Bounding H² instead of H: a compass model on a strip of three triangles

Each site has a spin ½ with Pauli matrices X, Y, Z, and a string is a product of these. Enclose the lowest eigenvalue E₀ of
  (a) H = X₁X₂ + Z₁Z₃ + Z₂Z₃ + Y₂Y₄ + X₃X₄ + Y₃Y₅ + Z₄Z₅
  (b) H = −3X₁X₂ + Z₁Z₃ + Z₂Z₃ + 2Z₂Z₄ − 3Y₃Y₄ − 3X₃X₅ − 3X₄X₅
  (c) H = 3X₁X₂ + Y₁Y₃ − Z₂Z₃ + X₂X₄ − Z₃Z₄ + X₃X₅ + 3Y₄Y₅

Bounds are rounded outwards (lower ones down, upper ones up). Percentages come from the rounded numbers as printed.

(a) A sum Σ aP of mutually anticommuting strings squares to Σ a², so it is at least −√(Σ a²). Splitting the terms into such groups,
  X₁X₂ + Z₂Z₃ + Y₂Y₄ ≥ −√(1 + 1 + 1) = −√3
  X₃X₄ + Z₄Z₅ + Y₃Y₅ ≥ −√(1 + 1 + 1) = −√3
  Z₁Z₃ ≥ −1
and E₀ ≥ −1 − 2√3 ≥ −4.4642.

In H², only commuting pairs leave cross terms:
  2(X₁X₂)(X₃X₄) = 2X₁X₂X₃X₄
  2(X₁X₂)(Y₃Y₅) = 2X₁X₂Y₃Y₅
  2(X₁X₂)(Z₄Z₅) = 2X₁X₂Z₄Z₅
  2(Z₁Z₃)(Z₂Z₃) = 2Z₁Z₂
  2(Z₁Z₃)(Y₂Y₄) = 2Z₁Y₂Z₃Y₄
  2(Z₁Z₃)(Z₄Z₅) = 2Z₁Z₃Z₄Z₅
  2(Z₂Z₃)(Z₄Z₅) = 2Z₂Z₃Z₄Z₅
  2(Y₂Y₄)(Y₃Y₅) = 2Y₂Y₃Y₄Y₅
So H² = 7 + 2X₁X₂X₃X₄ + 2X₁X₂Y₃Y₅ + 2X₁X₂Z₄Z₅ + 2Z₁Z₂ + 2Z₁Y₂Z₃Y₄ + 2Z₁Z₃Z₄Z₅ + 2Z₂Z₃Z₄Z₅ + 2Y₂Y₃Y₄Y₅.

Grouping again,
  2X₁X₂X₃X₄ + 2Z₂Z₃Z₄Z₅ ≤ √(4 + 4) = 2√2
  2Z₁Y₂Z₃Y₄ + 2X₁X₂Z₄Z₅ + 2Z₁Z₃Z₄Z₅ + 2X₁X₂Y₃Y₅ + 2Y₂Y₃Y₄Y₅ ≤ √(4 + 4 + 4 + 4 + 4) = 2√5
  2Z₁Z₂ ≤ 2
Thus H² ≤ 9 + 2√2 + 2√5 and E₀ ≥ −4.0374.

For an upper bound, start from the uniform mixture with Z₁Z₃ = Z₂Z₃ = Z₄Z₅ = −1. With c = cos θ and s = sin θ, U = exp(iθG/2) has U†PU = cP + i·sPG if P anticommutes with G. Apply U in turn for
  G = Y₁X₂Z₃, c₁ = 15/17, s₁ = −8/17
  G = Y₂X₄Z₅, c₂ = 12/13, s₂ = 5/13
  G = X₃Y₄Z₅, c₃ = 12/13, s₃ = −5/13
  G = Y₃Z₄X₅, c₄ = 24/25, s₄ = 7/25
Only products of the fixed strings have nonzero means in the starting state, so ⟨X₁X₂⟩ = s₁c₂ = −96/221, ⟨Z₁Z₃⟩ = −c₁c₃c₄ = −864/1105, ⟨Z₂Z₃⟩ = −c₁c₂c₃c₄ = −10368/14365, ⟨Y₂Y₄⟩ = −s₂c₄ = −24/65, ⟨X₃X₄⟩ = c₂s₃ = −60/169, ⟨Y₃Y₅⟩ = −c₂c₃s₄ = −1008/4225, ⟨Z₄Z₅⟩ = −c₂c₃c₄ = −3456/4225. This gives ⟨H⟩ = −96/221 − 864/1105 − 10368/14365 − 24/65 − 60/169 − 1008/4225 − 3456/4225 ≤ −3.7188.

Hence −4.0374 ≤ E₀ ≤ −3.7188, a gap of 8.6% of the trial energy's depth below the spectrum's mean (at 0). Numerically (uncertified) E₀ ≈ −3.8814, so the upper bound has 51% of the slack.

(b) Grouping the terms,
  −3X₁X₂ + Z₁Z₃ ≥ −√(9 + 1) = −√10
  Z₂Z₃ − 3X₃X₅ ≥ −√(1 + 9) = −√10
  2Z₂Z₄ − 3Y₃Y₄ − 3X₄X₅ ≥ −√(4 + 9 + 9) = −√22
and E₀ ≥ −2√10 − √22 ≥ −11.0150.

The cross terms are
  2(−3X₁X₂)(−3Y₃Y₄) = 18X₁X₂Y₃Y₄
  2(−3X₁X₂)(−3X₃X₅) = 18X₁X₂X₃X₅
  2(−3X₁X₂)(−3X₄X₅) = 18X₁X₂X₄X₅
  2(Z₁Z₃)(Z₂Z₃) = 2Z₁Z₂
  2(Z₁Z₃)(2Z₂Z₄) = 4Z₁Z₂Z₃Z₄
  2(Z₁Z₃)(−3X₄X₅) = −6Z₁Z₃X₄X₅
  2(Z₂Z₃)(2Z₂Z₄) = 4Z₃Z₄
  2(Z₂Z₃)(−3X₄X₅) = −6Z₂Z₃X₄X₅
  2(2Z₂Z₄)(−3X₃X₅) = −12Z₂X₃Z₄X₅
  2(−3X₃X₅)(−3X₄X₅) = 18X₃X₄
So H² = 42 + 18X₁X₂Y₃Y₄ + 18X₁X₂X₃X₅ + 18X₁X₂X₄X₅ + 2Z₁Z₂ + 4Z₁Z₂Z₃Z₄ − 6Z₁Z₃X₄X₅ + 4Z₃Z₄ − 6Z₂Z₃X₄X₅ − 12Z₂X₃Z₄X₅ + 18X₃X₄.

Grouping again,
  18X₃X₄ − 6Z₁Z₃X₄X₅ ≤ √(324 + 36) = 6√10
  4Z₃Z₄ + 18X₁X₂X₄X₅ − 6Z₂Z₃X₄X₅ ≤ √(16 + 324 + 36) = 2√94
  18X₁X₂Y₃Y₄ + 18X₁X₂X₃X₅ − 12Z₂X₃Z₄X₅ ≤ √(324 + 324 + 144) = 6√22
  2Z₁Z₂ + 4Z₁Z₂Z₃Z₄ ≤ 6 (term by term)
Thus H² ≤ 48 + 6√10 + 6√22 + 2√94 and E₀ ≥ −10.7008.

For an upper bound, start from the uniform mixture with X₁X₂ = X₃X₅ = X₄X₅ = 1. Apply U in turn for
  G = Y₃Z₄X₅, c₁ = 15/17, s₁ = −8/17
  G = Z₂Y₄X₅, c₂ = 24/25, s₂ = −7/25
Then ⟨X₁X₂⟩ = c₂ = 24/25, ⟨Z₁Z₃⟩ = ⟨Z₂Z₃⟩ = 0, ⟨Z₂Z₄⟩ = c₁s₂ = −21/85, ⟨Y₃Y₄⟩ = −s₁ = 8/17, ⟨X₃X₅⟩ = c₁ = 15/17, ⟨X₄X₅⟩ = c₁c₂ = 72/85. This gives ⟨H⟩ = −3·(24/25) + 2·(−21/85) − 3·(8/17) − 3·(15/17) − 3·(72/85) = −4239/425 ≤ −9.9741.

Hence −10.7008 ≤ E₀ ≤ −9.9741, a gap of 7.3% of the trial energy's depth below the spectrum's mean (at 0). Numerically E₀ ≈ −10.1813, so the lower bound has 71% of the slack.

(c) Grouping the terms,
  3X₁X₂ − Z₂Z₃ + Y₁Y₃ ≥ −√(9 + 1 + 1) = −√11
  −Z₃Z₄ + X₃X₅ + 3Y₄Y₅ ≥ −√(1 + 1 + 9) = −√11
  X₂X₄ ≥ −1
and E₀ ≥ −1 − 2√11 ≥ −7.6333.

The cross terms are
  2(3X₁X₂)(X₂X₄) = 6X₁X₄
  2(3X₁X₂)(−Z₃Z₄) = −6X₁X₂Z₃Z₄
  2(3X₁X₂)(X₃X₅) = 6X₁X₂X₃X₅
  2(3X₁X₂)(3Y₄Y₅) = 18X₁X₂Y₄Y₅
  2(Y₁Y₃)(X₂X₄) = 2Y₁X₂Y₃X₄
  2(Y₁Y₃)(3Y₄Y₅) = 6Y₁Y₃Y₄Y₅
  2(−Z₂Z₃)(−Z₃Z₄) = 2Z₂Z₄
  2(−Z₂Z₃)(3Y₄Y₅) = −6Z₂Z₃Y₄Y₅
  2(X₂X₄)(X₃X₅) = 2X₂X₃X₄X₅
So H² = 23 + 6X₁X₄ − 6X₁X₂Z₃Z₄ + 6X₁X₂X₃X₅ + 18X₁X₂Y₄Y₅ + 2Y₁X₂Y₃X₄ + 6Y₁Y₃Y₄Y₅ + 2Z₂Z₄ − 6Z₂Z₃Y₄Y₅ + 2X₂X₃X₄X₅.

Grouping again,
  6X₁X₄ + 2Z₂Z₄ − 6X₁X₂Z₃Z₄ ≤ √(36 + 4 + 36) = 2√19
  2Y₁X₂Y₃X₄ + 2X₂X₃X₄X₅ ≤ √(4 + 4) = 2√2
  6X₁X₂X₃X₅ + 18X₁X₂Y₄Y₅ − 6Z₂Z₃Y₄Y₅ + 6Y₁Y₃Y₄Y₅ ≤ √(36 + 324 + 36 + 36) = 12√3
Thus H² ≤ 23 + 2√2 + 12√3 + 2√19 and E₀ ≥ −7.4385.

For an upper bound, take these blocks side by side (unnormalized, with Z = 1 on ↑):
  5|↑↑↑⟩ + 3|↑↑↓⟩ − 4|↑↓↑⟩ − 4|↑↓↓⟩ + 4|↓↑↑⟩ + 4|↓↑↓⟩ − 3|↓↓↑⟩ − 5|↓↓↓⟩ on sites 1, 2 and 3, with ⟨X₂⟩ = −32/33, ⟨X₃⟩ = 31/33, ⟨Z₃⟩ = 0, ⟨X₁X₂⟩ = −31/33, ⟨Y₁Y₃⟩ = −8/33, ⟨Z₂Z₃⟩ = 8/33
  |↑↑⟩ − 3|↑↓⟩ + 3|↓↑⟩ − |↓↓⟩ on sites 4 and 5, with ⟨X₄⟩ = 3/5, ⟨Z₄⟩ = 0, ⟨X₅⟩ = −3/5, ⟨Y₄Y₅⟩ = −4/5
A term's mean is the product of its parts' means in the blocks. This gives ⟨H⟩ = 3·(−31/33) − 8/33 − 8/33 + (−32/33)·(3/5) + (31/33)·(−3/5) + 3·(−4/5) = −226/33 ≤ −6.8484.

Hence −7.4385 ≤ E₀ ≤ −6.8484, a gap of 8.6% of the trial energy's depth below the spectrum's mean (at 0). Numerically E₀ ≈ −7.0119, so the lower bound has 72% of the slack.